Hydrogen in a spherical cavity with a harmonic potential: hypervirial bounds

In atomic units, H = −½∇² − 1/r + 2r² acts in the 3D continuum region r < 1.5, with ψ = 0 at r = 1.5. Use moments of the density to locate E, the second level with ℓ = 0, and its force on the wall at r = R = 1.5, meaning −∂E/∂R at fixed potential. Levels are counted within that sector.

Bounds, including intermediate ones, are rounded outwards (lower ones down, upper ones up). Gaps come from the printed numbers.

With r = 1.5x and e = 4.5E, u = r × (radial function) obeys −u″ + Qu = eu, where Q = −3/x + (81/4)x². Let ∫u² dx = 1 and w = u′(1)². For g(0) = 0, the commutator with g∂ + ∂g gives ⟨Dg⟩ = g(1)w, where Dg = ½g‴ + 2(e − Q)g′ − Q′g. So
  g = x: w = 2e + 3⟨1/x⟩ − 81⟨x²⟩
  g = x²: w = 4e⟨x⟩ + 9 − (243/2)⟨x³⟩
  g = x³: w = 6e⟨x²⟩ + 3 + 15⟨x⟩ − 162⟨x⁴⟩
  g = x⁴: w = 8e⟨x³⟩ + 12⟨x⟩ + 21⟨x²⟩ − (405/2)⟨x⁵⟩
  g = x⁵: w = 10e⟨x⁴⟩ + 30⟨x²⟩ + 27⟨x³⟩ − 243⟨x⁶⟩
  g = x⁶: w = 12e⟨x⁵⟩ + 60⟨x³⟩ + 33⟨x⁴⟩ − (567/2)⟨x⁷⟩
  g = x⁷: w = 14e⟨x⁶⟩ + 105⟨x⁴⟩ + 39⟨x⁵⟩ − 324⟨x⁸⟩
  g = x⁸: w = 16e⟨x⁷⟩ + 168⟨x⁵⟩ + 45⟨x⁶⟩ − (729/2)⟨x⁹⟩
If Dg > 0 inside and g(1) ≤ 0, the two sides have opposite signs, so no level has that e. Dg is linear in e, so checking two energies excludes all between. The windows below are placed knowing the levels, from local-energy bounds.

g = −282x² + 1756x³ − 4004x⁴ + 4334x⁵ − 2271x⁶ + 467x⁷ has g(1) = 0 and
  x·Dg = e(−1128x² + 10536x³ − 32032x⁴ + 43340x⁵ − 27252x⁶ + 6538x⁷) + 2730x − 21708x² + 45936x³ + 15021x⁴ − 310380x⁵ + 829023x⁶ − 1053162x⁷ + (1287657/2)x⁸ − 151308x⁹.
At e = 11 that is 2730x − 34116x² + 161832x³ − 337331x⁴ + 166360x⁵ + 529251x⁶ − 981244x⁷ + (1287657/2)x⁸ − 151308x⁹, which stays above 0.76x on 0 < x < 1, coming closest near x = 0.45.
At e = 21 that is 2730x − 45396x² + 267192x³ − 657651x⁴ + 599760x⁵ + 256731x⁶ − 915864x⁷ + (1287657/2)x⁸ − 151308x⁹, which stays above 2.6x on 0 < x < 1, coming closest near x = 0.70.
This excludes 11 ≤ e ≤ 21.

g = 3x − 34x² − 112x³ + 1357x⁴ − 3755x⁵ + 4687x⁶ − 2798x⁷ + 652x⁸ has g(1) = 0 and
  x·Dg = e(6x − 136x² − 672x³ + 10856x⁴ − 37550x⁵ + 56244x⁶ − 39172x⁷ + 10432x⁸) + 9 − 642x + 14604x² − 84396x³ + 183966x⁴ − 120975x⁵ − (548757/2)x⁶ + 941805x⁷ − (2657529/2)x⁸ + 906552x⁹ − 237654x¹⁰.
At e = 21 that is 9 − 516x + 11748x² − 98508x³ + 411942x⁴ − 909525x⁵ + (1813491/2)x⁶ + 119193x⁷ − (2219385/2)x⁸ + 906552x⁹ − 237654x¹⁰, which stays above 0.98 on 0 < x < 1, coming closest near x = 0.49.
At e = 31 that is 9 − 456x + 10388x² − 105228x³ + 520502x⁴ − 1285025x⁵ + (2938371/2)x⁶ − 272527x⁷ − (2010745/2)x⁸ + 906552x⁹ − 237654x¹⁰, which stays above 0.68 on 0 < x < 1, coming closest near x = 0.68.
This excludes 21 ≤ e ≤ 31.

Local-energy bounds show that the second level is the only one between e = 31 and 61, with the next Δ ≈ 48.3 higher. For each degree of g, linear programs extend chains of excluded windows inwards from those two values until the steps become small, each aimed part of the way to the known level and checked exactly. On what is left, any g with g(1) = 1 puts w between the extremes of Dg.
degree | new windows | e ≥ | e ≤ | gap/Δ | w ≥ | w ≤ | seconds
4 | 0 | 31 | 61 | 0.62 | – | – | 0.05
6 | 0 | 31 | 61 | 0.62 | – | – | 0.07
8 | 2 | 32 | 61 | 0.60 | – | – | 0.1
10 | 11 | 35.1 | 44.4 | 0.19 | 52 | 73 | 0.4
12 | 14 | 36.4 | 38.8 | 0.050 | 55.3 | 60.6 | 0.6
14 | 11 | 36.5 | 37.8 | 0.027 | 55.5 | 58.4 | 0.5
16 | 11 | 36.53 | 37.32 | 0.016 | 55.5 | 57.4 | 0.7
The best of these give 8.11 ≤ E ≤ 8.30, and the force w/(2R³) = w/6.75 lies between 8.22 and 8.51.

The eigenfunction has e ≈ 36.63, ⟨1/x⟩ ≈ 3.202, ⟨x⟩ ≈ 0.5162 and ⟨x²⟩ ≈ 0.3346 (uncertified), so the first relation reads w ≈ 73.26 + 9.61 − 27.10 ≈ 55.8.